Rydberg blockade on a 17-site patch of the maple-leaf lattice, at detuning Δ = −1

17 atoms sit on a triangular grid of spacing 1 (dots are empty):
 .   1   2   3
   4   5   6   7
 8   9   .  10
  11  12  13  14
 .  15  16  17
A radius of 1.9 blockades 55 pairs. No such pair may be doubly excited. In units of half the Rabi frequency, H = −Σ σˣᵢ − Δk on the allowed configurations, where k counts excited atoms and Δ = −1. Bound the lowest energy E₀.

Bounds, including those on Hψ/ψ, ⟨k⟩ and the cliques' levels, are rounded outwards (lower ones down, upper ones up). Widths come from the printed bounds.

Keeping the blockade only inside the cliques {1,4,5,9}, {2,3,6,7}, {8}, {10,13,14,17}, {11,12,15,16} enlarges the space, which can only lower the energy. Each clique is then a superatom whose drive grows as √size, with lowest level −(−1 + √(1 + 4×4))/2 > −1.562 and −(−1 + √(1 + 4×1))/2 > −0.619, so E₀ ≥ −4×1.562 − 0.619 = −6.867.

Off-diagonal elements are ≤ 0, so E₀ ≥ min Hψ/ψ for any ψ > 0 (Barta). The N(k) configurations with k excitations leave at most F(k) atoms free to be excited. Take ψ = 0.42ᵏ. Then Hψ/ψ (last column) is lowest for an excited set that leaves the most free:
k | N | such a set | its free atoms | F | −k/0.42 + k − 0.42F ≥
0 | 1 | {} | {1…17} | 17 | −7.14
1 | 17 | {1} | {3,7,8,10…17} | 11 | −6.01
2 | 81 | {1,3} | {8,11…17} | 8 | −6.13
3 | 117 | {1,3,8} | {13…17} | 5 | −6.25
4 | 42 | {1,3,8,15} | {14,17} | 2 | −6.37
5 | 3 | {1,3,8,14,15} | {} | 0 | −6.91
So this ψ gives E₀ ≥ −7.14. From above, ψ = 0.35ᵏ weights the rows by N×0.1225ᵏ, mostly k = 0 (22.1%), k = 1 (46.0%), k = 2 (26.9%) and k = 3 (4.8%). The unrounded weights give ⟨k⟩ ≥ 1.149, so E₀ ≤ −(−1 + 2/0.35)⟨k⟩ ≤ −5.41.

Now let ψ be any function of k. Barta gives E₀ ≥ −6.25 if every ratio r(k) = ψ(k+1)/ψ(k) has F(k)r(k) ≤ 6.25 + k − k/r(k−1). Rounding each down:
  r(0) = 6.25/17 → 0.367
  r(1) = (6.25 + 1 − 1/0.367)/11 → 0.411
  r(2) = (6.25 + 2 − 2/0.411)/8 → 0.422
  r(3) = (6.25 + 3 − 3/0.422)/5 → 0.428
  r(4) = (6.25 + 4 − 4/0.428)/2 → 0.452
and finally 6.25 + 5 − 5/0.452 ≈ 0.19 ≥ 0. This is a tridiagonal eigenproblem with squared off-diagonals (k+1)F(k) = 17, 22, 24, 20, 10. Rayleigh's upper bound replaces F(k) by its mean (k+1)N(k+1)/N(k), giving 17, 2²×81/17 ≈ 19.1, 3²×117/81 ≈ 13.0, 4²×42/117 ≈ 5.74, 5²×3/42 ≈ 1.79.

Or each excited atom brings its own factor:
atoms | neighbours | factor | true occupation ≈
1, 15 | 1: {2,4,5,6,9} | 0.44 | 0.11
3, 17 | 3: {2,5,6,7,10} | 0.41 | 0.10
7, 14 | 7: {2,3,6,10,14} | 0.41 | 0.08
8 | 8: {4,5,9,11,12} | 0.44 | 0.11
2, 16 | 2: {1,3…7} | 0.38 | 0.06
4, 11 | 4: {1,2,5,8,9,11} | 0.37 | 0.06
6, 13 | 6: {1,2,3,5,7,9,10,13} | 0.37 | 0.05
10 | 10: {3,5,6,7,12,13,14,17} | 0.38 | 0.04
5, 12 | 5: {1,2,3,4,6,8,9,10,12} | 0.37 | 0.03
9 | 9: {1,4,5,6,8,11,12,13,15} | 0.38 | 0.03
Of the 261 configurations, none is worse than the first of these three:
  none excited, all free: −3×0.44 − 4×0.38 − 4×0.41 − 6×0.37 ≥ −6.700
  {1,3,8,14,15} excited, none free: 5 − 3/0.44 − 2/0.41 ≥ −6.697
  {1,3,8,15,17} excited, none free: 5 − 3/0.44 − 2/0.41 ≥ −6.697
So E₀ ≥ −6.700, against −7.14 with one factor.

Barta's and Rayleigh's bounds, each optimized separately, with parameters counted after symmetry and widths relative to the 5.5001 that driving provably gains:
  ψ(k), from the two tridiagonal eigenvalues (5 parameters): [−6.2438, −5.4328], 15%
  a factor per excited atom (10 parameters): [−6.6584, −5.4865], 21%
  × a function of k (14 parameters): [−5.8287, −5.4926], 6.1%
  × a factor per free atom (24 parameters): [−5.5431, −5.4998], 0.79%
  × pair factors at distance 2 in the blockade graph (53 parameters, 0.1 s): [−5.5111, −5.5001], 0.20%
  eigenvector (all 261 configurations): [−5.5002, −5.5001]

Elsewhere ψ(k) gives [−3.35, −3.18] at Δ = −4, [−8.17, −6.73] at Δ = 0, [−14.19, −11.37] at Δ = 2 and [−100.50, −100.08] at Δ = 20. For large Δ the ends approach −5Δ − 10/Δ and −5Δ − 1.79/Δ.